NO¹⁴⁺ at a bond length of 4, lowest δ state: bounding the mean distance from the nucleus of charge 7 from both sides by a moment bootstrap

An electron moves around two fixed nuclei on the z axis: A, of charge 8, at z = −2, and B, of charge 7, at z = 2. Its distances are a from A and b from B. E is the lowest level with angular momentum 2 about the z axis. In atomic units, without the constant Coulomb energy between A and B,
  H = −∇²/2 + V, with V = −8/a − 7/b.
Take it as known from a trial state that E ≤ −5.27509. The trial state's other means are not bounds, however. The task is to bound the mean distance from the nucleus of charge 7 in the exact state, without a basis set.

The configurations are |a − b| ≤ 4 ≤ a + b. Let c = (a² + b² − 16)/(2ab), the cosine of the angle between the directions to A and B. The lowest state is unique and has no nodes beyond those that its symmetry forces, so it is χ times a function of a and b, where χ = (x + iy)². As ∇²χ = 0, ∇²(χf) = χΔf, where Δf = ∇²f + 2∇χ·∇f/χ. Then
  |∇a|² = 1, |∇b|² = 1, ∇a·∇b = c, Δa = 6/a, Δb = 6/b.
The quantity to bound is the mean of O = b. In the trial state, which comes from a large variational calculation, this mean is about 4.06 (computed).

Let ψ be the lowest state, ⟨X⟩ the mean of X with weight |ψ|², and g = ∇ ln(ψ/χ). For any function f, ⟨f(H − E)⟩ = 0, which after integrating by parts reads
  ⟨f|g|²/2 + f(V − E) − Δf/4⟩ = 0.
For any vector field Y, integrating by parts gives
  ⟨Y·g + div Y/2⟩ = 0,
where div includes the weight |χ|², so that div(h∇v) = ∇h·∇v + hΔv. Here Y and ∇f must stay bounded near the charges, have no jumps, and grow at most like a power, so that no boundary term is left. The bootstrap keeps a few of these identities, forgets that they come from a wave function, and allows any probability distribution of the configuration and of g that satisfies them. The bound is the most extreme mean of any allowed distribution. An identity that this distribution already satisfies can't improve it alone. One that it violates may not either, if other distributions tie with it. To prove a bound, add the identities with multipliers, so that f and Y become sums. Completing the square in g gives
  ⟨f(V − E) − Δf/4 + div Y/2 − |Y|²/(2f)⟩ ≤ 0, provided that f ≥ 0.
As f ≥ 0, this stays true with E raised to −5.27509. Call the function in these brackets U. Then if O + U ≥ C everywhere, ⟨O⟩ ≥ C, and if O − U ≤ C everywhere, ⟨O⟩ ≤ C. “Proved” means that this was verified rigorously for all configurations by Bernstein subdivision. Proved bounds are rounded outwards. Limits are for ε → 0⁺, and a vanishing probability can still add to a mean that is large there. The distributions are rounded, so they meet even the kept identities only to within about 3% of their terms.

Each round scans a list of 27 simple identities (28 for the upper bound) for single additions, taking each f with its matching Y. It also looks for groups, by adding all the identities up to some degree and, if they gain, dropping the least useful in turn. It sets aside additions that gain too little, are numerically doubtful, or would bring more than 6 new identities or 14 in all. Of the rest it keeps the one with the largest estimate of ln(old gap/new gap)/(n + 1), even if another has a better bound. Here n is the number of identities added, and the gap is to the trial state's mean of O. Any other additions shown are picked afterwards, and only if their bounds are worse and don't nearly tie. The tests on the distributions also come afterwards, and play no part in the choice.

First the lower bound. Start with (1), (2) and (3):
  (1) f = 1: ⟨|g|²⟩/2 − 8⟨1/a⟩ − 7⟨1/b⟩ − E = 0.
  (2) Y = ∇a: ⟨∇a·g⟩ + 3⟨1/a⟩ = 0.
  (3) Y = ∇b: ⟨∇b·g⟩ + 3⟨1/b⟩ = 0.
With f = 0.01 and Y = 0.03∇a + 0.06∇b, ⟨O⟩ ≥ 0.3 is proved.
The allowed distribution with the smallest ⟨O⟩ is about this one (computed), which no wave function has:
  probability 1 at a = 4.34, b = 0.34 (on the axis, on the side of B), with g = −3∇a − 6∇b
  probability 2.7ε at a = ε, b = 4 + ε (at A), with g = −3∇a − 6∇b

Round 1. Some of the candidate identities, tested on this distribution with E = −5.27509:
  (4) f = b: ⟨b|g|²⟩/2 − 3⟨1/b⟩/2 − 7 − 8⟨b/a⟩ − E⟨b⟩ = 0.
    Here the left side is 13.8 − 4.4 − 7.0 − 87.0 + 1.8 ≈ −82.8.
  (5) Y = b∇a: ⟨b∇a·g⟩ + 3⟨b/a⟩ + ⟨c⟩/2 = 0.
    Here the left side is −3.1 + 32.6 + 0.5 ≈ 30.0.
  (6) Y = b∇b: ⟨b∇b·g⟩ + 7/2 = 0.
    Here the left side is −3.06 + 3.50 ≈ 0.44.
  (7) f = a: ⟨a|g|²⟩/2 − 3⟨1/a⟩/2 − 8 − 7⟨a/b⟩ − E⟨a⟩ = 0.
    Here the left side is 176 − 4 − 8 − 89 + 23 ≈ 98.
  (8) Y = a∇a: ⟨a∇a·g⟩ + 7/2 = 0.
    Here the left side is −39.1 + 3.5 ≈ −35.6.
  (9) Y = a∇b: ⟨a∇b·g⟩ + 3⟨a/b⟩ + ⟨c⟩/2 = 0.
    Here the left side is −39.1 + 38.3 + 0.5 ≈ −0.3.
  (10) f = a³: ⟨a³|g|²⟩/2 − 6⟨a⟩ − 7⟨a³/b⟩ − 8⟨a²⟩ − E⟨a³⟩ = 0.
    Here the left side is 3310 − 30 − 1680 − 150 + 430 ≈ 1880.
  (11) Y = a³∇a: ⟨a³∇a·g⟩ + 9⟨a²⟩/2 = 0.
    Here the left side is −736 + 85 ≈ −651.
  (12) Y = a³∇b: ⟨a³∇b·g⟩ + 3⟨a³/b⟩ + 3⟨a²c⟩/2 = 0.
    Here the left side is −736 + 721 + 28 ≈ 13.
  (13) f = b²: ⟨b²|g|²⟩/2 − 7/2 − 8⟨b²/a⟩ − 7⟨b⟩ − E⟨b²⟩ = 0.
    Here the left side is 5 − 4 − 346 − 2 + 0.6 ≈ −346.
  (14) Y = b²∇a: ⟨b²∇a·g⟩ + 3⟨b²/a⟩ + ⟨bc⟩ = 0.
    Here the left side is −1 + 130 + 0.3 ≈ 129.
  (15) Y = b²∇b: ⟨b²∇b·g⟩ + 4⟨b⟩ = 0.
    Here the left side is −1.04 + 1.36 ≈ 0.32.
  (16) f = ab: ⟨ab|g|²⟩/2 − 3⟨a/b⟩/2 − 3⟨b/a⟩/2 − 7⟨a⟩ − 8⟨b⟩ − ⟨c⟩/2 − E⟨ab⟩ = 0.
    Here the left side is 59.8 − 19.1 − 16.3 − 30.4 − 2.7 − 0.5 + 7.8 ≈ −1.4.
  (17) Y = ab∇a: ⟨ab∇a·g⟩ + 7⟨b⟩/2 + ⟨ac⟩/2 = 0.
    Here the left side is −13.3 + 1.2 + 2.2 ≈ −9.9.
  (18) Y = ab∇b: ⟨ab∇b·g⟩ + 7⟨a⟩/2 + ⟨bc⟩/2 = 0.
    Here the left side is −13.3 + 15.2 + 0.2 ≈ 2.1.
Adding identities to those kept so far would give (computed):
  (4), (5) and (6): ⟨O⟩ ≥ 1.2
  (7), (8) and (9): ⟨O⟩ ≥ 2.6
  (10), (11) and (12): ⟨O⟩ ≥ 3.6
  (13), (14) and (15): ⟨O⟩ ≥ 1.5
  (16), (17) and (18): ⟨O⟩ ≥ 0.7
Keep (10), (11) and (12). Leaving one of them out would give, for example (computed):
  (10) and (11) alone: ⟨O⟩ ≥ 1.0
With f = 1.47 + 0.066a³ and Y = (4.1 + 0.009a³)∇a + (0.57 + 0.2a³)∇b, ⟨O⟩ ≥ 3.6 is proved.
The allowed distribution with the smallest ⟨O⟩ is about this one (computed), which no wave function has:
  probability 0.695 at a = 1.39, b = 3.38 (on the side of A), with g = −2.5∇a − 0.67∇b
  probability 0.25 at a = 0.8, b = 4.8 (on the axis, on the side of A), with g = −2.73∇a − 0.45∇b
  probability 0.032 at a = 4.24, b = 1.41 (on the side of B), with g = −0.736∇a − 2.43∇b
  probability 0.023 at a = 4.2, b = 1.2 (on the side of B), with g = −0.75∇a − 2.42∇b

Round 2. Some of the candidate identities, tested on this distribution with E = −5.27509:
  (4) as above.
    Here the left side is 13.1 − 0.4 − 7.0 − 25.7 + 19.1 ≈ −0.9.
  (7) as above.
    Here the left side is 4.67 − 1.24 − 8.00 − 3.53 + 7.38 ≈ −0.72.
  (9) as above.
    Here the left side is −1.22 + 1.51 + 0.04 ≈ 0.33.
  (18) as above.
    Here the left side is −3.76 + 4.89 + 0.28 ≈ 1.41.
  (19) Y = a²∇b: ⟨a²∇b·g⟩ + 3⟨a²/b⟩ + ⟨ac⟩ = 0.
    Here the left side is −3.08 + 3.53 + 0.003 ≈ 0.45.
  (8) as above.
    Here the left side is −3.22 + 3.50 ≈ 0.28.
  (20) f = a²: ⟨a²|g|²⟩/2 − 7/2 − 7⟨a²/b⟩ − 8⟨a⟩ − E⟨a²⟩ = 0.
    Here the left side is 8.4 − 3.5 − 8.2 − 11.2 + 13.1 ≈ −1.4.
  (5) as above.
    Here the left side is −9.36 + 9.62 + 0.04 ≈ 0.30.
Adding identities to those kept so far would give (computed):
  (7), (8) and (9): ⟨O⟩ ≥ 3.69
  (4), (7), (9), (18), (19) and (20): ⟨O⟩ ≥ 3.90
  (5): ⟨O⟩ ≥ 3.65
  (9): ⟨O⟩ ≥ 3.69
Keep (4), (7), (9), (18), (19) and (20). Leaving one of them out would give, for example (computed):
  (4), (7), (9), (18) and (19) alone: ⟨O⟩ ≥ 3.72
  (4), (7), (9), (18) and (20) alone: ⟨O⟩ ≥ 3.81
With f = 3.31 + 0.82a − 0.307b − 0.6a² + 0.176a³ and Y = (6.49 + 0.004a³)∇a + (0.61 + 1.8a − a² − 0.25ab + 0.43a³)∇b, ⟨O⟩ ≥ 3.887 is proved.
One more round was tried, but did not end in a better proved bound.

Now the upper bound. Start with (1), (2) and (3).
No bound is found with these alone, so the search first adds (4) and (5).
With f = 0.58131b and Y = (0.001 + 1.55b)∇a + 0.321∇b, ⟨O⟩ ≤ 4.153 is proved.
The allowed distribution with the largest ⟨O⟩ is about this one (computed), which no wave function has:
  probability 0.999991 at a = 4.94, b = 0.94 (on the axis, on the side of B), with g = −2.67∇a − 0.59∇b
  probability 0.000009 at a = 3.9995, b = 0.0005 (between A and B, on the side of B), with g = −6.1∇a − 1100∇b
  probability 3.2ε at a = 1/ε + 4, b = 1/ε (far away, on the axis, on the side of B), with g = −2.67∇a
  probability 0.88ε at a = ε, b = 4 + ε (at A), with g = −2.67∇a − 0.14∇b

Round 1. Some of the candidate identities, tested on this distribution with E = −5.27509:
  (6) as above.
    Here the left side is −11.6 + 3.5 ≈ −8.1.
Adding identities to those kept so far would give (computed):
  (6): ⟨O⟩ ≤ 4.094
Keep (6). With f = 0.57b and Y = (0.001 + 1.52b)∇a + (0.315 − 0.009b)∇b, ⟨O⟩ ≤ 4.095 is proved.
The allowed distribution with the largest ⟨O⟩ is about this one (computed), which no wave function has:
  probability 0.816 at a = 2.2, b = 4.4 (on the side of A), with g = −2.67∇a − 0.11∇b
  probability 0.12 at a = 0.23, b = 3.77 (between A and B, on the side of A), with g = −2.67∇a − 0.13∇b
  probability 0.064 at a = 4.7, b = 0.7 (on the axis, on the side of B), with g = −2.67∇a − 0.77∇b

Round 2. Some of the candidate identities, tested on this distribution with E = −5.27509:
  (20) as above.
    Here the left side is 23.0 − 3.5 − 20.4 − 17.0 + 28.3 ≈ 10.4.
  (19) as above.
    Here the left side is −9.75 + 8.76 + 1.03 ≈ 0.04.
  (8) as above.
    Here the left side is −5.98 + 3.50 ≈ −2.48.
  (21) Y = a²∇a: ⟨a²∇a·g⟩ + 4⟨a⟩ = 0.
    Here the left side is −15.6 + 8.5 ≈ −7.1.
  (7) as above.
    Here the left side is 8.5 − 1.4 − 8.0 − 5.9 + 11.2 ≈ 4.4.
  (9) as above.
    Here the left side is −3.19 + 2.54 + 0.14 ≈ −0.51.
  (16) as above.
    Here the left side is 30.8 − 1.3 − 5.4 − 14.9 − 32.7 − 0.1 + 43.3 ≈ 19.7.
  (17) as above.
    Here the left side is −22.4 + 14.3 + 0.5 ≈ −7.6.
  (18) as above.
    Here the left side is −10.3 + 7.4 + 0.6 ≈ −2.3.
Adding identities to those kept so far would give (computed):
  (8): ⟨O⟩ ≤ 4.0908
  (7), (8) and (9): ⟨O⟩ ≤ 4.0879
  (16), (17) and (18): ⟨O⟩ ≤ 4.0916
  (19), (20) and (21): ⟨O⟩ ≤ 4.0838
Keep (19), (20) and (21). Leaving one of them out would give, for example (computed):
  (19) and (20) alone: ⟨O⟩ ≤ 4.0859
  (20) and (21) alone: ⟨O⟩ ≤ 4.0919
With f = 0.0015 + 0.729b + 0.0004a² and Y = (−0.3 + 2.02b − 0.009a²)∇a + (0.445 + 0.008b + 0.01a²)∇b, ⟨O⟩ ≤ 4.0841 is proved.
The allowed distribution with the largest ⟨O⟩ is about this one (computed), which no wave function has:
  probability 0.872 at a = 1.31, b = 3.92 (on the side of A), with g = −2.66∇a − 0.17∇b
  probability 0.12 at a = 1.3, b = 5.3 (on the axis, on the side of A), with g = −2.69∇a − 0.13∇b
  probability 0.006 at a = 7.4, b = 3.4 (on the axis, on the side of B), with g = −2.43∇a − 0.41∇b
  probability 0.002 at a = 3.85, b = 0.15 (between A and B, on the side of B), with g = 1.1∇a − 5.09∇b
  probability 0.13ε at a = ε, b = 4 + ε (at A), with g = −2.67∇a − 0.16∇b
  probability 0.047ε² at a = 1/ε + 4, b = 1/ε (far away, on the axis, on the side of B), with g = 22.5∇a − 25∇b

Round 3. Some of the candidate identities, tested on this distribution with E = −5.27509:
  (7) as above.
    Here the left side is 5.06 − 1.33 − 8.00 − 2.70 + 7.12 ≈ 0.15.
  (9) as above.
    Here the left side is −1.13 + 1.16 + 0.11 ≈ 0.14.
  (15) as above.
    Here the left side is −15.9 + 16.3 ≈ 0.4.
  (18) as above.
    Here the left side is −4.90 + 4.73 + 0.51 ≈ 0.34.
  (8) as above.
    Here the left side is −3.58 + 3.50 ≈ −0.08.
Adding identities to those kept so far would give (computed):
  (15): no gain (meaning under about 1% of what is left to gain)
  (18): no gain
  (7), (8) and (9): ⟨O⟩ ≤ 4.0721
  (9): ⟨O⟩ ≤ 4.0818
Keep (7), (8) and (9). Leaving one of them out would give, for example (computed):
  (7) and (9) alone: ⟨O⟩ ≤ 4.0817
  (7) and (8) alone: ⟨O⟩ ≤ 4.0833
With f = 1.0813 − 0.288a + 1.0773b + 0.0068a² and Y = (2.04 − 0.8a + 3.05b − 0.006a²)∇a + (0.805 + 0.26a + 0.01b − 0.016a²)∇b, ⟨O⟩ ≤ 4.0724 is proved.
The allowed distribution with the largest ⟨O⟩ is left out, because once rounded it would make an addition that gains look useless.

Round 4. Adding identities to those kept so far would give (computed):
  (10) and (11): ⟨O⟩ ≤ 4.0693
  (15): ⟨O⟩ ≤ 4.0720
  (13), (14) and (15): ⟨O⟩ ≤ 4.0700
Keep (10) and (11). Leaving one of them out would give, for example (computed):
  (10) alone: ⟨O⟩ ≤ 4.0710
With f = 1.238 + 0.005a + 1.2467b − 0.0909a² + 0.0031a³ and Y = (2.4422 − 0.1a + 3.54b − 0.292a² + 0.01a³)∇a + (0.9268 + 0.4a + 0.014b − 0.01a²)∇b, ⟨O⟩ ≤ 4.0696 is proved.

Together, 3.887 ≤ ⟨O⟩ ≤ 4.0696.